A lower bound from overlapping impurity models for a C₁₄H₁₄ cation with one hexagon in the Hubbard model

The neutral parent is C₁₄H₁₄, with the SMILES [CH2]C([CH2])=CC(=C)C(=C)c1ccccc1. Its 14 carbons, numbered in that order, have one π orbital each, and the 14 bonds are 1–2–3, 4–5–6, 7–8, 9–10–11–12–13–14, 2–4, 5–7, 7–9 and 9–14. The Hamiltonian is H = −t Σ hᵢⱼ + U Σ nᵢ↑nᵢ↓, where hᵢⱼ = Σσ (c†ᵢσ cⱼσ + h.c.) hops along a bond. Here t = 1 and U = 3, so energies are in units of t.

We bound E₀, the lowest energy of this finite lattice model with 13 π electrons, by writing H as small impurity models plus free electrons.

Bounds are rounded outwards (lower ones down, upper ones up). Gaps and their percentages come from the printed numbers.

The Hückel levels are ±2.277, ±1.944, ±1.586, ±1.083, ±1, ±0.588 and 0 (twice), so 13 free electrons leave an open shell, with one in the two orbitals at 0. The best determinant found gives −8.885 and a matrix-product state of bond dimension 320 gives E₀ ≤ −10.302. The difference, 1.417, serves as the correlation energy.

Let P be the spin-summed density matrix of free electrons at a temperature τ. For τ = 0.7, the best of seven tried for single atoms, the chemical potential is −0.19 and the occupations, each rounded from its full value, are 1.90, 1.85, 1.76, 1.57, 1.52, 1.28, 0.87 (×2), 0.50, 0.31, 0.28, 0.15, 0.09 and 0.06. In P, atom i is tied to just one other orbital, its bath fᵢ ∝ Σ Pᵢⱼcⱼ over j ≠ i. Since 3n↑n↓ = 1.5(n − 1)² + 1.5(n − 1), we take from H, for each atom, the two-orbital piece 1.5(nᵢ − 1)² − vΣσ(c†ᵢσfᵢσ + h.c.) + a(nᵢ − 1) + b(Σσ f†ᵢσfᵢσ − 1), with fᵢ normalized. What remains has no interaction, and the lowest energies of all the parts add up to a lower bound, although the fᵢ overlap. A piece's lowest energy is taken over all electron numbers. Below, fᵢ is row i of 100P, rounded and without its smallest entries, for the first of the equivalent atoms; v, a and b are tuned; and the slack is the piece's mean in the symmetry-averaged trial state less its bound.

atoms | fᵢ ∝ | v | a | b | energy ≥ | slack
1, 3 | 49c₂ − 5c₅ + 3c₃ + 3c₄ | 0.27 | 0.76 | 0.12 | −0.1999 | 0.130
2 | 49c₁ + 49c₃ + 44c₄ − 5c₆ − 4c₇ | 0.97 | 0.56 | 0.23 | −1.3423 | 0.128
4 | 45c₅ + 44c₂ − 5c₈ − 4c₉ + 3c₁ + 3c₃ + 3c₆ | 0.4 | 0.71 | 0.17 | −0.3728 | 0.172
5 | 50c₆ + 45c₄ + 40c₇ − 5c₁ − 5c₃ − 4c₁₀ − 4c₁₄ | 0.75 | 0.66 | 0.31 | −0.9411 | 0.111
6 | 50c₅ − 6c₈ − 5c₂ − 4c₉ + 3c₄ | 0.29 | 0.76 | 0.14 | −0.2270 | 0.109
7 | 51c₈ + 41c₉ + 40c₅ − 4c₂ − 4c₁₁ − 4c₁₃ | 0.62 | 0.72 | 0.44 | −0.7079 | 0.115
8 | 51c₇ − 6c₆ − 5c₄ − 5c₁₀ − 5c₁₄ | 0.36 | 0.69 | 0.19 | −0.3101 | 0.070
9 | 46c₁₀ + 46c₁₄ + 41c₇ − 10c₁₂ − 4c₄ − 4c₆ | 0.59 | 0.62 | 0.43 | −0.6566 | 0.115
10, 14 | 50c₁₁ + 46c₉ − 10c₁₃ − 5c₈ − 4c₅ | 0.55 | 0.62 | 0.38 | −0.5875 | 0.085
11, 13 | 50c₁₀ + 50c₁₂ − 10c₁₄ − 4c₇ | 0.63 | 0.51 | 0.25 | −0.7239 | 0.077
12 | 50c₁₁ + 50c₁₃ − 10c₉ | 0.54 | 0.64 | 0.37 | −0.5735 | 0.088

The 14 pieces add up to at least −8.1539. H's one-body matrix less theirs has eigenvalues e = −2.0150, −1.5320, −1.1978, −0.9862, −0.8037, −0.7933, −0.7932, −0.7929, −0.7918, −0.7906, −0.7898, −0.7400, −0.5462 and −0.3475, and the remainder is Σ e(n − 1) over those orbitals, plus (U/2)(13 − 14) = −1.5. With 13 electrons Σ e(n − 1) is at least −2.530, so E₀ ≥ −1.5 − 2.53 − 8.1539 = −12.1839. The 14 pieces' slacks add up to 1.492, which is 79% of the 1.8819 between this and the upper bound.

With P unrounded, τ sets how far the baths reach. A piece can also be a bond with its baths (orthogonalized to it and each other), any one-body terms and tuned shares of U. Each bound is found and verified in about 0.4 s for atoms and 1.9 s for bonds, and gaps are shares of the correlation energy.

τ | neighbours' share of Σ Pᵢⱼ², i ≠ j | E₀ ≥ from 14 atoms | gap | E₀ ≥ from 14 bonds | gap
0.1 | 88% | −12.483 | 154% | −11.205 | 64%
0.2 | 90% | −12.378 | 147% | −11.179 | 62%
0.3 | 92% | −12.301 | 141% | −11.151 | 60%
0.5 | 96% | −12.205 | 134% | −11.094 | 56%
0.7 | 98% | −12.199 | 134% | −11.068 | 54%
1 | 99% | −12.254 | 138% | −11.089 | 56%
2 | 99.9% | −12.440 | 151% | −11.205 | 64%

At τ = 0.7, the 18 connected triples with their baths (up to six orbitals, 59 s) give E₀ ≥ −10.682, a gap of 27%. Without baths, the bounds and gaps are −16.958 (470%) for atoms, −14.697 (310%) for bonds, −12.563 (160%) for triples and −11.271 (68%) for connected sets of four. At best, −10.682 ≤ E₀ ≤ −10.302. At other U, the best of those temperatures give:

U | best determinant | E₀ ≤ | τ | E₀ ≥ from atoms | gap | τ | E₀ ≥ from bonds | gap
0.5 | −15.483 | −15.542 | 0.1 | −15.755 | 361% | 0.1 | −15.593 | 86%
1 | −14.025 | −14.256 | 0.1 | −14.769 | 222% | 0.1 | −14.402 | 63%
2 | −11.205 | −12.053 | 0.3 | −13.317 | 149% | 0.2 | −12.505 | 53%
4 | −7.322 | −8.948 | 1 | −11.328 | 146% | 1 | −9.970 | 63%
8 | −4.481 | −6.077 | 2 | −9.313 | 203% | 2 | −7.664 | 99%